Onsager's bound for 29 line charges in a round harmonic trap

29 classical line charges (or point vortices) move in a plane: 12 of kind A (charge q = 3, stiffness s = 1), 15 of kind B (charge q = 2, stiffness s = 4) and 2 of kind C (charge q = 3, stiffness s = 8). A pair at distance r has the energy −qq′ ln r, and the trap gives each particle qsρ²/2, where ρ is its distance from the centre. A charge 10 of the same sign is fixed at the centre. Enclose the lowest energy E₀.

Bounds are rounded outwards (lower ones down, upper ones up). Percentage gaps come from the printed bounds.

Onsager's idea is to smear each charge over a disc of radius a. By Newton's theorem that can only lower the repulsions, and it adds the self-energy q²(1/8 − ½ ln a). The result is a charged fluid, whose energy is convex in its density, so it can't lie below the fluid's equilibrium.

The fluid. A layer that encloses the charge y balances at ρ² = y/s, and adds (y/2)(1 − ln(y/s)) per unit charge, whose integral is y²(3/8 − ¼ ln(y/s)). Stiffer kinds lie inside, with empty gaps between them.
kind | y | ρ | energy
C | 10 to 16 | 1.118 to 1.414 | 19.717
B | 16 to 46 | 2 to 3.391 | −505.779
A | 46 to 82 | 6.782 to 9.055 | −3654.344
The total is −4140.406.

Smearing also raises a particle's trap energy by (1/4)qsa². The two costs are least at a² = q/s, when the disc has the fluid's density, and then total q²(3/8 − ½ ln a). The table uses the unrounded a.
kind | a | cost each | cost in all
A | 1.7321 | 0.90312 | 10.837
B | 0.7071 | 2.19315 | 32.897
C | 0.6124 | 5.58187 | 11.164
Subtracting 54.898 gives E₀ ≥ −4195.4.

The best of 300 numerical descents gives −4195.4 ≤ E₀ ≤ −4184.3. Its particles lie at these ρ:
kind | fluid | crystal | 2a | median distance to the nearest particle of any kind
A | 6.78–9.06 | 12 at 7.90–7.91 | 3.46 | 4.09
B | 2.00–3.39 | 2 at 2.28, 13 at 2.62–2.89 | 1.41 | 1.16
C | 1.12–1.41 | 2 at 1.24 | 1.22 | 1.64

Overlapping discs account for 1.5% of the gap (uncertified, from unrounded values): 15 BB pairs within 1.41, the closest at 1.09. The rest is the smeared crystal's energy above the fluid's. Relative to Σq² = 186, the gap is 6.0%. Other shapes, each at its best size, do no better:
smearing | lower bound | gap
hollow rings | −4204.3 | 11%
Gaussian clouds | −4198.9 | 7.8%
discs of one radius, 0.955 | −4214.5 | 16%